Classical spins with compass and single-ion terms on the square lattice, with J₁, K₁ and A

The infinite square lattice consists of the integer points (x, y), with metric R² = x² + y². Each site has a classical unit vector S in three dimensions, and each pair of class 1 has the energy J₁ S·S′ + K₁(n·S)(n·S′). For the separation (x, y) from S to S′, n is the shortest integer vector along (x, y, 0). Each site adds A S_z².

class | R² | example | pairs per site
1 | 1 | (0,0) to (1,0) | 2

Bound the ground-state energy per site, E₀, for (J₁, K₁, A) = (−1, 5, 3), (2, 3, −2), (2, −3, 1) and (−3, −1, 2).

Lower bounds given as decimals are rounded down. Gaps come from the printed bounds.

The Luttinger–Tisza method relaxes |S| = 1 on every site to ⟨|S|²⟩ = 1 on average. The energy is then a quadratic form in Fourier modes, so E₀ ≥ min λ(k), where λ is the lowest eigenvalue of Λ = ½ Σ M e^(ik·r), summed over the separations r, with M the matrix of a bond S·MS′ (and twice the single-ion matrix at r = 0). Here k·r = ux + vy. The nonzero upper entries are
Λ(x,x) = J₁(cos u + cos v) + K₁ cos u
Λ(y,y) = J₁(cos u + cos v) + K₁ cos v
Λ(z,z) = J₁(cos u + cos v) + A

Symmetric points of the zone, with some exact eigenvalues, are:
k₁ = (0°, 0°): 2J₁ + K₁ (×2), 2J₁ + A
k₂ = (180°, 0°): −K₁, K₁, A
k₃ = (180°, 180°): −2J₁ − K₁ (×2), A − 2J₁

For (−1, 5, 3), the largest singular value of M is 4 in class 1, and the single-ion term is at least 0, so term by term E₀ ≥ −2·4 = −8.
In floating point, λ = 1, −5, −3 at the symmetric points. The least found is −5, at k₂. A grid of N steps along each reciprocal period misses at most B(2π/N)²/8, where B sums bounds on Λ's second derivatives in those phases. With B = 8, the grids N = 8, 64, 8192 (refined only where needed, in interval arithmetic) each have the least λ = −5, and so prove E₀ ≥ −5.62, −5.0097, −5.0001.
Collinear spins with periods (1,0), (0,2), pointing along [0,−1,0] at (0,0); [0,1,0] at (0,1), have energies per site, coupling by coupling, of (0, −5, 0) and E = −5. So −5.0001 ≤ E₀ ≤ −5. Relative to the size of the upper bound, the gaps were 60% (terms) and 0.0020% (Luttinger–Tisza, all from the grid and rounding).

For (2, 3, −2), the largest singular value of M is 5 in class 1, and the single-ion term is at least −2, so term by term E₀ ≥ −2·5 − 2 = −12.
Here λ = 2, −3, −7 at the symmetric points. The least found is −7, at k₃. With B = 10, the grids N = 8, 64, 8192 each have the least λ = −7, and so prove E₀ ≥ −7.78, −7.013, −7.0001.
Collinear spins with periods (1,1), (1,−1), pointing along [1,0,0] at (0,0); [−1,0,0] at (1,0), have energies (−4, −3, 0) and E = −7. So −7.0001 ≤ E₀ ≤ −7. The gaps were 71% (terms) and 0.0014% (Luttinger–Tisza, all from the grid and rounding).

For (2, −3, 1), the largest singular value of M is 2 in class 1, and the single-ion term is at least 0, so term by term E₀ ≥ −2·2 = −4.
Here λ = 1, −3, −3 at the symmetric points. The least found is −3, at k₂ and k₃. With B = 4, the grids N = 8, 64, 8192 each have the least λ = −3, and so prove E₀ ≥ −3.31, −3.0049, −3.0001.
Collinear spins with periods (1,1), (1,−1), pointing along [0,0,1] at (0,0); [0,0,−1] at (1,0), have energies (−4, 0, 1) and E = −3. So −3.0001 ≤ E₀ ≤ −3. The gaps were 33% (terms) and 0.0033% (Luttinger–Tisza, all from the grid and rounding).

For (−3, −1, 2), the largest singular value of M is 4 in class 1, and the single-ion term is at least 0, so term by term E₀ ≥ −2·4 = −8.
Here λ = −7, −1, 7 at the symmetric points. The least found is −7, at k₁. With B = 8, the grids N = 8, 64, 8192 each have the least λ = −7, and so prove E₀ ≥ −7.62, −7.0097, −7.0001.
Parallel spins along (0,1,0) have energies (−6, −1, 0) and E = −7. So −7.0001 ≤ E₀ ≤ −7. The gaps were 14% (terms) and 0.0014% (Luttinger–Tisza, all from the grid and rounding).